An entropy bound for a polygonal well

(a) A particle in the plane has H = −∇² + N (ħ²/2m = 1), where N = max[−2x − 2y, 2x, 2x + y, −2x]. Enclose its lowest energy E₀.
(b) As in (a), with N = max[−2x − 2y, 3x, 2x + y, −2x].
(c) As in (a), with N = max[−2x − 2y, 6x, 2x + y, −2x].

Bounds are rounded outwards (lower ones down, upper ones up). Percentage gaps come from the rounded numbers as printed.

(a) Cut the polygon N ≤ 1 into triangles from the origin. The polygon's sides are
  −2x − 2y = 1 from (−1/2, 0) to (1/2, −1): area 1/4, |∇N|² = 8
  2x = 1 from (1/2, −1) to (1/2, 0): area 1/4, |∇N|² = 4
  2x + y = 1 from (1/2, 0) to (−1/2, 2): area 1/2, |∇N|² = 5
  −2x = 1 from (−1/2, 2) to (−1/2, 0): area 1/2, |∇N|² = 4
So its area is A = 1/4 + 1/4 + 1/2 + 1/2 = 3/2, and |∇N|² has the mean μ = (2 + 1 + 5/2 + 2)/(3/2) = 5.

The logarithmic Sobolev inequality and Gibbs's principle give βE₀ ≥ 2 + ln(πβ/Z) for every β > 0, where Z = ∫exp(−βN) = 2A/β². The best β makes the right side 3. The logarithmic Sobolev bound is E₀ ≥ 3(π/(2eA))^(1/3) = 3(π/(3e))^(1/3) > 2.18.

The state exp(−aN²/2) has the energy μa + √(π/(4a)). The best width of the trial state gives E₀ ≤ 3(πμ/16)^(1/3) = 3(5π/16)^(1/3) < 2.99.

So 2.18 ≤ E₀ ≤ 2.99, a gap of 27% of the upper bound. A grid gives about 2.45 (uncertified).

(b) The polygon's sides are
  −2x − 2y = 1 from (−1/2, 0) to (1/3, −5/6): area 5/24, |∇N|² = 8
  3x = 1 from (1/3, −5/6) to (1/3, 1/3): area 7/36, |∇N|² = 9
  2x + y = 1 from (1/3, 1/3) to (−1/2, 2): area 5/12, |∇N|² = 5
  −2x = 1 from (−1/2, 2) to (−1/2, 0): area 1/2, |∇N|² = 4
So its area is A = 5/24 + 7/36 + 5/12 + 1/2 = 95/72, and |∇N|² has the mean μ = (5/3 + 7/4 + 25/12 + 2)/(95/72) = 108/19.

The logarithmic Sobolev bound is E₀ ≥ 3(π/(2eA))^(1/3) = 3(36π/(95e))^(1/3) > 2.27.

The best width of the trial state gives E₀ ≤ 3(πμ/16)^(1/3) = 3(27π/76)^(1/3) < 3.12.

So 2.27 ≤ E₀ ≤ 3.12, a gap of 27% of the upper bound. A grid gives about 2.55 (uncertified).

(c) The polygon's sides are
  −2x − 2y = 1 from (−1/2, 0) to (1/6, −2/3): area 1/6, |∇N|² = 8
  6x = 1 from (1/6, −2/3) to (1/6, 2/3): area 1/9, |∇N|² = 36
  2x + y = 1 from (1/6, 2/3) to (−1/2, 2): area 1/3, |∇N|² = 5
  −2x = 1 from (−1/2, 2) to (−1/2, 0): area 1/2, |∇N|² = 4
So its area is A = 1/6 + 1/9 + 1/3 + 1/2 = 10/9, and |∇N|² has the mean μ = (4/3 + 4 + 5/3 + 2)/(10/9) = 81/10.

The logarithmic Sobolev bound is E₀ ≥ 3(π/(2eA))^(1/3) = 3(9π/(20e))^(1/3) > 2.41.

The best width of the trial state gives E₀ ≤ 3(πμ/16)^(1/3) = 3(81π/160)^(1/3) < 3.51.

So 2.41 ≤ E₀ ≤ 3.51, a gap of 31% of the upper bound. A grid gives about 2.79 (uncertified).